BH⁵⁺ at a bond length of 4, 5gδ state: a lower bound for an excited state, by cutting at its nodes

An electron moves around two fixed nuclei on the z axis: A, of charge 5, at z = −2, and B, of charge 1, at z = 2. The boron nucleus is A, not B. The electron's distances are a from A and b from B. In atomic units, without the constant Coulomb energy between A and B,
  H = −∇²/2 + V, with V = −5/a − 1/b.
Use the prolate spheroidal coordinates λ = (a + b)/4 and μ = (a − b)/4, and let p = λ² − μ², so that λ ≥ 1, −1 ≤ μ ≤ 1 and V = 2μ/p − 3λ/p. The eigenfunctions with angular momentum 2 about the axis can be taken to be (x + iy)² times a function of λ times a function of μ. E is the energy of the one with no nodes in λ and two nodes in μ, named here by its united-atom limit. Numerically, E ≈ −0.722344 (computed). The task is to prove E ≥ −0.723 without a basis set.

With the factor (x + iy)² taken out, 8p(H + 0.723) acts as the sum of
  L = −(λ² − 1)∂²/∂λ² − 6λ∂/∂λ + 5.784λ² − 24λ and
  M = −(1 − μ²)∂²/∂μ² + 6μ∂/∂μ + 16μ − 5.784μ².
Let F be L's eigenvalue with no nodes, and G be M's with two nodes. If −0.723 is replaced by a higher energy, F + G falls, because p > 0, and it vanishes at E. So the claim is that F + G ≥ 0. Numerically F ≈ −12.3548 and G ≈ 12.3778, so the two lower bounds can afford to lose 0.0230 between them.

To bound an eigenvalue with n nodes, cut the range at any n points. Vanishing there is n conditions, so by the min–max principle the eigenvalue is at least the lowest of the pieces' own lowest eigenvalues, for functions that vanish at the cuts. Nothing is lost if the cuts are at the true nodes. By Barta's inequality, a piece's lowest eigenvalue is at least the infimum of w = Lφ/φ, or Mφ/φ, for any smooth φ that is positive inside it. Take φ to be exp(−S) times a factor that vanishes at the cuts, with separate coefficients in S on each piece. Each round works on one variable, and first tries moving its cuts, if any are free to move. If there are none, or that wins back too little of the loss, it adds a term instead. The terms to try are drawn at random from a short list, with some constants sized from the computed mean of λ. They are judged by the total over the pieces, since moving the cuts can share out a gain. Optimized values are only computed. The losses come from the printed numbers, as does the final percentage, which is rounded up.

λ needs no cut.
On λ ≥ 1, with φ = exp(−αλ),
  w = −α²(λ² − 1) + (6α − 24)λ + 5.784λ².
The best choice is α ≈ 1.63, for which inf w ≈ −13.51.

First cut μ at the nodes of the united atom's spherical harmonic, μ = −0.38 and 0.38. With only μ in S, some piece has no bound (computed), so include μ² too.
On −1 ≤ μ ≤ −0.38, with φ = (−0.38 − μ) exp(−αμ − βμ²),
  w = 2β(1 − μ²) + (16 − 6α)μ − (12β + 5.784)μ² − 2α(1 − μ²)/(−0.38 − μ) − 6μ/(−0.38 − μ) − 4βμ(1 − μ²)/(−0.38 − μ) − (1 − μ²)(α + 2βμ)².
The best choice is α ≈ 0.966 and β ≈ −0.482, for which inf w ≈ −1.2.
On −0.38 ≤ μ ≤ 0.38, with φ = (0.38 + μ)(0.38 − μ) exp(−αμ − βμ²),
  w = 2β(1 − μ²) + (16 − 6α)μ − (12β + 5.784)μ² − (14μ² − 2)/((0.38 + μ)(0.38 − μ)) − 4αμ(1 − μ²)/((0.38 + μ)(0.38 − μ)) − 8βμ²(1 − μ²)/((0.38 + μ)(0.38 − μ)) − (1 − μ²)(α + 2βμ)².
The best choice is α ≈ 0.326 and β ≈ −0.451, for which inf w ≈ 12.6.
On 0.38 ≤ μ ≤ 1, with φ = (μ − 0.38) exp(−αμ − βμ²),
  w = 2β(1 − μ²) + (16 − 6α)μ − (12β + 5.784)μ² + 2α(1 − μ²)/(μ − 0.38) + 6μ/(μ − 0.38) + 4βμ(1 − μ²)/(μ − 0.38) − (1 − μ²)(α + 2βμ)².
The best choice is α ≈ −1.30 and β ≈ 0.446, for which inf w ≈ 22.3.

Round 1. The bounds lose 1.2 on F and 14 on G, so work on G. The lowest piece is −1 ≤ μ ≤ −0.38. A piece's level rises as it shrinks, so adjust the cuts numerically, towards equal bounds. Rounded, the new cuts are at μ = −0.647 and −0.009, and inf w on the pieces is 12.203, 12.174 and 12.167.

Round 2. The bounds lose 1.2 on F and 0.21 on G, so work on F. The best S is about 1.6λ, for which w is −9.4, −12.2, −12.8, 16.8 and 201.5 at λ = 1.1, 1.6, 2.7, 5.3 and 10.4. Try another term in S:
  term | inf w
  ln(1 + λ) | −12.570
  ln(3 + λ) | −12.920
  1/(1 + λ) | −12.460
  λ² | not tried, as it would send w to −∞ for large λ
Keep 1/(1 + λ), so that S = αλ + β/(1 + λ).

Round 3. The bounds lose 0.11 on F and 0.21 on G, so work on G. An attempt to move the cuts gains little. The piece whose bound is furthest below its own computed level is −0.009 ≤ μ ≤ 1, where the best S is about 0.506μ + 0.08μ², for which w is 112.35, 12.24, 12.28, 12.47 and 12.37 at μ = 0, 0.3, 0.5, 0.7 and 0.9. Try another term in S:
  term | inf w on each piece
  ln(2 + μ) | 12.276, 12.194, 12.452
  1/(2 − μ) | 12.282, 12.202, 12.392
  1/(2 + μ) | 12.274, 12.193, 12.458
  ln(1 + μ²) | 12.283, 12.196, 12.436
  μ⁶ | 12.274, 12.184, 12.350
Keep 1/(2 + μ), which has the highest total, so that S = αμ + βμ² + γ/(2 + μ).

Round 4. The bounds lose 0.11 on F and 0.18 on G, so work on G. The lowest piece is −0.647 ≤ μ ≤ −0.009. A piece's level rises as it shrinks, so adjust the cuts numerically, towards equal bounds. Rounded, the new cuts are at μ = −0.648 and −0.0139, and inf w on the pieces is 12.3696, 12.3648 and 12.3650.

Round 5. The bounds lose 0.11 on F and 0.013 on G, so work on F. The best S is about 2.07λ + 4.44/(1 + λ), for which w is −12.42, −12.35, −12.42, −5.37 and 59.54 at λ = 1.1, 1.6, 2.7, 5.3 and 10.4. Try another term in S:
  term | inf w
  λ² | not tried, as it would send w to −∞ for large λ
  ln(1 + λ) | −12.3597
  λ³ | not tried, as it would send w to −∞ for large λ
  1/(3 + λ) | −12.3622
  ln(3 + λ) | −12.3578
Keep ln(3 + λ), so that S = αλ + β/(1 + λ) + γ ln(3 + λ).

The bounds are now about −12.3578 and 12.3648, whose sum is safely positive. So it is enough to prove F ≥ −12.36 and G ≥ 12.36. On each piece, try subsets of the terms, and keep the fewest that leave room for rounding. Round their coefficients one at a time, optimizing the rest again. With these rounded coefficients, each piece's inequality is one for a polynomial on an interval, and is proved by Bernstein subdivision:
  λ ≥ 1: φ = exp(−S) with S = 2.4049λ + 3.48/(1 + λ) − 2.19 ln(3 + λ) gives w ≥ −12.36
  −1 ≤ μ ≤ −0.648: φ = (−0.648 − μ) exp(−S) with S = 4.41μ + 1.27μ² − 1/(2 + μ) gives w ≥ 12.36
  −0.648 ≤ μ ≤ −0.0139: φ = (0.648 + μ)(−0.0139 − μ) exp(−S) with S = 1.652μ − 0.158μ² + 0.15/(2 + μ) gives w ≥ 12.36
  −0.0139 ≤ μ ≤ 1: φ = (0.0139 + μ) exp(−S) with S = 2.631μ − 0.45μ² + 10/(2 + μ) gives w ≥ 12.36
Hence F + G ≥ 0, and E ≥ −0.723, which is within 0.091% of the computed E.